Is there a gap in a chain of 4 species with biased exchange?

Each site of an infinite chain has the states |0⟩, |1⟩, |2⟩, |3⟩, and H = Σhᵢ, where hᵢ acts on 2 consecutive sites as 3P₁ + P₂ + P₃ + 3P₄ + P₅ + P₆, with orthogonal projectors on
P₁: |01⟩ − 4|10⟩
P₂: 2|02⟩ − 3|20⟩
P₃: |03⟩ − 2|30⟩
P₄: |12⟩ − 2|21⟩
P₅: |13⟩ − 2|31⟩
P₆: |23⟩ − 3|32⟩
Bound Δ, the infimum of the positive spectrum over all finite defects and domain walls between zero-energy states.

All bounds are rounded outwards (lower ones down, upper ones up). The percentage width comes from the printed bounds, as does the factor after “at least”, which is rounded down.

The moves conserve the counts N(1), N(2) and N(3). Up to period 3, the repeating patterns on which no term acts are 0, 1, 2 and 3.

Upper bounds. H maps a finite defect in such patterns only to other shapes and positions of it, and any positive level among these is at least Δ (z is the Bloch phase per step, tried at ±1). A search of hundreds of defects for low levels gave these examples:
- …000 1 000… only hops, in steps of 1. On it 17H = 51 − 12z − 12z⁻¹. At z = 1 this is 27/17.
- …000 3 000… only hops, in steps of 1. On it 5H = 5 − 2z − 2z⁻¹. At z = 1 this is 1/5.
- …000 2 000… only hops, in steps of 1. On it 13H = 13 − 6z − 6z⁻¹. At z = 1 this is 1/13.

On 3 sites, h₁+h₂ splits the strings on which it acts into connected classes. Those with the lowest nonzero levels are:
002 020 200 (and 1 more with this spectrum): [[4,−6,0], [−6,13,−6], [0,−6,9]]/13, eigenvalues 0, 7/13, 19/13
003 030 300 (and 3 more with this spectrum): [[1,−2,0], [−2,5,−2], [0,−2,4]]/5, eigenvalues 0, 3/5, 7/5
013 031 103 130 301 310: [[32,−34,−60,0,0,0], [−34,85,0,0,−34,0], [−60,0,257,−34,0,0], [0,0,−34,85,0,−34], [0,−34,0,0,83,−60], [0,0,0,−34,−60,308]]/85, characteristic polynomial x(5x − 3)(5x − 7)(25x³ − 200x² + 471x − 276), eigenvalues 0, 3/5, 0.876, 7/5, 3.26, …
023 032 203 230 302 320: [[53,−39,−60,0,0,0], [−39,143,0,0,−52,0], [−60,0,116,−52,0,0], [0,0,−52,117,0,−39], [0,−52,0,0,144,−60], [0,0,0,−39,−60,207]]/130, characteristic polynomial x(x − 2)(650x² − 1300x + 553)², eigenvalues 0, 0.614 (×2), 1.39 (×2), 2
123 132 213 231 312 321: [[7,−3,−12,0,0,0], [−3,11,0,0,−4,0], [−12,0,26,−4,0,0], [0,0,−4,9,0,−3], [0,−4,0,0,14,−12], [0,0,0,−3,−12,33]]/10, characteristic polynomial x(625x⁵ − 6250x⁴ + 22225x³ − 34275x² + 23174x − 5607), eigenvalues 0, 0.602, 0.836, 1.40, 3.24, …

A short certificate, checked exactly, is M = 0.45{h₁,h₂} + 0.55{h₂,h₃} + {h₁,h₃} + ΣᵢΣ_P aᵢ(P) g(P) Pᵢ ≥ 0, where h = Σg(P) P:
projector | g | a₁, a₂, a₃ | g − Σa
P₁ | 3 | 0.7, 1.6, 0.66 | 0.04
P₂ | 1 | 0.19, 0.5, 0.27 | 0.04
P₃, P₅, P₆ | 1 | 0.2, 0.4, 0.36 | 0.04
P₄ | 3 | 0.8, 1.2, 0.96 | 0.04
The anticommutators have total weight 1 at each distance up to 2, as in H², and farther terms commute and have products ≥ 0. So the translates of M add up to at most H² − 0.04H, and Δ ≥ 0.04.

Lower bounds. Let εₘ be the least nonzero level of m consecutive terms with open ends. Terms more than 1 apart commute, so their products are ≥ 0, and ‖h‖ ≤ 3. Squaring the block and adding its translates, as Knabe did, then gives Δ ≥ (mεₘ − 3)/(m − 1), which no length below makes positive. More flexibly, a semidefinite program makes Σᵢⱼhᵢhⱼ/(m − |i − j|) − γΣhᵢ/m + Y⊗1 − 1⊗Y ≥ 0 on the block, where Y acts on the excited states of m − 1 terms, within each class of strings that they connect. Over all translates Y cancels and only distant products are missing, so H² ≥ γH and Δ ≥ γ.
m | largest matrix | εₘ ≥ | in the class of | unknowns in Y | γ | seconds
2 | 6 | 7/13 | 002 | 6 | fails (≈ −0.15) | 0.02
3 | 24 | 0.3472 | 0002 | 96 | 0.0769230 | 0.1
4 | 60 | 0.2532 | 00002 | – | not run | 0.05
5 | 180 | 0.2005 | 000002 | – | not run | 0.3

What mattered at m = 3. Each version of that inequality is limited by a worst block state (uncertified), whose products at distance 0, 1, … add up to about the best γ, in units of its energy. With Y = 0 it has 17, 53, 30% of its energy on successive terms, whereas Y forces equal shares.
version | % of its energy in the leading parts of h | products by distance | γ
Y = 0 | P₂: 57, P₁: 28, P₄: 15 | 1.871, −2.006, 0.009 | none
no products beyond distance 1 | P₂: 100 | 1.0000, −0.9231 | 0.0769230
full | P₂: 100 | 1.0000, −0.9231, ≈0 | 0.0769230

So 0.0769230 ≤ Δ ≤ 1/13, a width of under 0.001% of the upper bound. The level ε₅ exceeds Δ by a factor of at least 2.6.